Inner projections for two electrons on a sphere, with truncated Coulomb repulsion

Two electrons on the surface of a sphere in ℝ³ have H = −½(∇₁² + ∇₂²) + V, with V = 10/(0.5 + r) along the chord r, for unit radius. E is the lowest level of symmetry ³D°, whose states are functions of r times (x₁y₂ − x₂y₁)(z₁ + z₂) + (x₁z₂ − x₂z₁)(y₁ + y₂).

Bounds are rounded outwards (lower ones down, upper ones up). Gaps come from the printed numbers.

Write the state as f(r) times the free state with orbital momenta 1 and 2. On f, H = 4 + K + V, and means ⟨…⟩ have the weight r³(4 − r²)² on [0, 2]. Here Krᵏ = ¼k(k + 8) rᵏ − k(k + 2) rᵏ⁻², so Kr² = −8 + 5r² and Kr³ = −15r + (33/4)r³. Its levels are 0, 5, 12, 21, … ⟨Krᵏ⟩ = 0 and ⟨r⟩ = 128/105 give ⟨r²⟩ = 8/5, ⟨r³⟩ = 512/231, ⟨r⁴⟩ = 16/5, ⟨r⁵⟩ = 2048/429, ⟨r⁶⟩ = 256/35 and ⟨r⁷⟩ = 8192/715.

Schwarz's inequality gives V ≥ |g⟩⟨g|/⟨g²/V⟩ for any g. Choosing g = (K − ε)f makes this weaker repulsion solvable: it lifts as many of K's levels above ε as the quadratic form G = ⟨fg⟩ + ⟨g²/V⟩ has negative directions. Try f = 1, with Kf = 0 and 1/V = (0.5 + r)/10:
⟨(0.5 + r)f²⟩ = ⟨1/2 + r⟩ = 1/2 + 128/105 = 361/210.
So G = (361/2100)ε² − ε, negative from 0 to 5.817. K's next level is 5, so this proves only E − 4 ≥ 5.

At ε = 5.785, two levels must be lifted:
f = 1 − 0.51r² − 0.039r³
g = −1.705 + 0.585r + 0.40035r² − 0.096135r³
⟨fg⟩ ≈ −0.2264
⟨g²/V⟩ ≈ 0.06319;
f = 1 + 0.82r² − 0.13r³
g = −12.345 + 1.95r − 0.6437r² − 0.32045r³
⟨fg⟩ ≈ ⟨−12.345 + 1.95r − 10.7666r² + 2.8834r³ − 0.781334r⁴ − 0.179088r⁵ + 0.0416585r⁶⟩ ≈ −23.8540
⟨g²/V⟩ ≈ ⟨7.61995 + 12.8326r − 3.82978r² + 2.23962r³ + 0.498378r⁴ − 0.0629132r⁵ + 0.0463891r⁶ + 0.0102688r⁷⟩ ≈ 23.8513.
G ≈ [[−0.16321, −0.00103], [−0.00103, −0.0027]] is negative definite, so E − 4 ≥ 5.785. Bazley's projection on 1, 2, 4, 8 and 16 of K's eigenfunctions gives 5.000, 5.7834, 5.78575, 5.786190 and 5.7862244.

Building f from the first n of 1, r², r³, …, with Rayleigh–Ritz in the same, encloses E − 4. Gaps are relative to V's shift of this level, about 5.79.
n | lower | upper | gap | time
2 | 5.7834 | 5.7890 | 0.097% | 10 ms
3 | 5.78562 | 5.78648 | 0.015% | 10 ms
4 | 5.78612 | 5.78626 | 0.0024% | 20 ms
6 | 5.7862227 | 5.7862261 | 5.9×10⁻⁵% | 20 ms
8 | 5.786225667 | 5.786225756 | 1.5×10⁻⁶% | 40 ms
So 9.786225667 ≤ E ≤ 9.786225756.